Handy–Bessis bounds for the well 2 exp(3x) − 5 exp(2x) + 2 exp(−2x)

A particle on the whole line has H = p² + V, with V = 2 exp(3x) − 5 exp(2x) + 2 exp(−2x) and ħ = 2m = 1. Bound the lowest level, E₀.

Bounds, including derived ones, are rounded outwards (lower ones down, upper ones up). Widths and widening factors come from the printed numbers.

In z = eˣ the potential is 2z³ − 5z² + 2z⁻², and a prime is d/dx = z d/dz. The lowest state has no node, so μₜ = ∫zᵗψ dx are the moments of a positive measure. For a test function h, (H − E)h = R with
  R = −h″ + (2z³ − 5z² + 2z⁻² − E)h.
At E = E₀, ∫Rψ dx = 0. Taking h = zᵗ for any integer t gives
  2μₜ₊₃ − 5μₜ₊₂ − [t² + E]μₜ + 2μₜ₋₂ = 0
With μ₀ = 1, in terms of E, μ₁, μ₋₁, μ₂ and μ₋₂,
  μ₃ = 0.5E + 2.5μ₂ − μ₋₂
  μ₋₃ = 2.5μ₁ + 0.5μ₋₁ + 0.5Eμ₋₁ − μ₂
  μ₄ = 1.25E + 0.5μ₁ + 0.5Eμ₁ − μ₋₁ + 6.25μ₂ − 2.5μ₋₂
  μ₋₄ = 2.5 − μ₁ + 2μ₋₂ + 0.5Eμ₋₂

Their Hankel matrix must be positive, also when weighted by z. Where that fails, some h has R > 0, which the integral above forbids at E₀. At E = −2,
  h = 200z² − 1800z + 5000 − 3600z⁻¹ + 1000z⁻² + z⁻³
  h″ = 800z² − 1800z − 3600z⁻¹ + 4000z⁻² + 9z⁻³
  R = 400z⁵ − 4600z⁴ + 19000z³ − 32600z² + 18200z + 5402 − 7205z⁻¹ + 8000z⁻² − 7207z⁻³ + 2000z⁻⁴ + 2z⁻⁵
R is positive for z > 0, with minimum 29 at z ≈ 1.75. As h > 0 too, the local energy E + R/h exceeds E, and E₀ > −2 (Barta).
At E = −1.4,
  h = 100z³ − 760z² + 1800z − 1037 + 210z⁻¹ + z⁻⁴
  h″ = 900z³ − 3040z² + 1800z + 210z⁻¹ + 16z⁻⁴
  R = 200z⁶ − 2020z⁵ + 7400z⁴ − 11834z³ + 7581z² − 130z − 2971.8 + 3686z⁻¹ − 2079z⁻² + 420z⁻³ − 14.6z⁻⁴ + 2z⁻⁶
R is positive for z > 0, with minimum 6.8 at z ≈ 1.51. Also h > 0, so E₀ > −1.4.
At E = 5,
  h = 300z³ − 4000z² + 20000z − 41700 + 30500z⁻¹ − 9000z⁻² + 1000z⁻³ + z⁻⁴
  h″ = 2700z³ − 16000z² + 20000z + 30500z⁻¹ − 36000z⁻² + 9000z⁻³ + 16z⁻⁴
  R = 600z⁶ − 9500z⁵ + 60000z⁴ − 187600z³ + 305500z² − 289900z + 247500 − 147998z⁻¹ − 2405z⁻² + 47000z⁻³ − 18021z⁻⁴ + 2000z⁻⁵ + 2z⁻⁶
R is positive for z > 0, with minimum 270 at z ≈ 0.674. Here h changes sign at z ≈ 0.536 and 3.33. Kept only where h < 0, so that hR < 0, the test function is a trial state of energy below E, so E₀ < 5.
The table has the best bounds found as more moments are used, each with an exactly checked h. Diagonalization guides the search for E. The interval's width is relative to the first excitation energy, E₁ − E₀ ≈ 7.40.

moments | matrix size | E₀ | width | seconds
z⁻³ to z³ | 4 | ≥ −4.0 | — | 0.03
z⁻⁴ to z⁴ | 5 | ≥ −3.7 | — | 0.03
z⁻⁵ to z⁵ | 6 | ≥ −1.8 | — | 0.04
z⁻⁶ to z⁶ | 7 | [−1.0, 3.8] | 0.65 | 0.05
z⁻⁷ to z⁷ | 8 | [−1.0, 1.0] | 0.27 | 0.06
z⁻⁸ to z⁸ | 9 | [0.02, 1.0] | 0.13 | 0.08
z⁻¹⁰ to z¹⁰ | 11 | [0.11, 0.215] | 0.014 | 0.1
z⁻¹² to z¹² | 13 | [0.155, 0.1783] | 0.0031 | 0.2
z⁻¹⁴ to z¹⁴ | 15 | [0.1729, 0.1752] | 3.1×10⁻⁴ | 0.2
z⁻¹⁶ to z¹⁶ | 17 | [0.17379, 0.17433] | 7.3×10⁻⁵ | 0.4

With moments from z⁻¹⁰ to z¹⁰: leaving out the matrix weighted by z widens the interval to [−0.27, 0.30], by a factor of 5.4.

Let E* be the lowest level for V = 2 exp(3x) − 2.5 exp(2x) + 2 exp(−2x). With test functions h,
  R = −h″ + (2z³ − 2.5z² + 2z⁻² − E)h
  2μₜ₊₃ − 2.5μₜ₊₂ − [t² + E]μₜ + 2μₜ₋₂ = 0
  μ₃ = 0.5E + 1.25μ₂ − μ₋₂
  μ₋₃ = 1.25μ₁ + 0.5μ₋₁ + 0.5Eμ₋₁ − μ₂
  μ₄ = (10E + 8μ₁ + 8Eμ₁ − 16μ₋₁ + 25μ₂ − 20μ₋₂)/16
At E = 3,
  h = 100z² − 700z + 1480 − 680z⁻¹ + 100z⁻² + z⁻³
  h″ = 400z² − 700z − 680z⁻¹ + 400z⁻² + 9z⁻³
  R = 200z⁵ − 1650z⁴ + 4710z³ − 5760z² + 4700z − 4488 + 1317.5z⁻¹ + 2260z⁻² − 1372z⁻³ + 200z⁻⁴ + 2z⁻⁵
R is positive for z > 0, with minimum 43 at z ≈ 1.19. Also h > 0, so E* > 3.
At E = 8,
  h = 1000z³ − 10000z² + 38000z − 62000 + 38300z⁻¹ − 10000z⁻² + 1000z⁻³ + z⁻⁴
  h″ = 9000z³ − 40000z² + 38000z + 38300z⁻¹ − 40000z⁻² + 9000z⁻³ + 16z⁻⁴
  R = 2000z⁶ − 22500z⁵ + 101000z⁴ − 236000z³ + 351600z² − 455750z + 503000 − 271198z⁻¹ − 4002.5z⁻² + 59600z⁻³ − 20024z⁻⁴ + 2000z⁻⁵ + 2z⁻⁶
R is positive for z > 0, with minimum 450 at z ≈ 0.565. Here h changes sign at z ≈ 0.442 and 2.55, so E* < 8.
Moments from z⁻¹⁶ to z¹⁶ put E* in [4.798525, 4.798588], and E* − E₀ in [4.624195, 4.624798].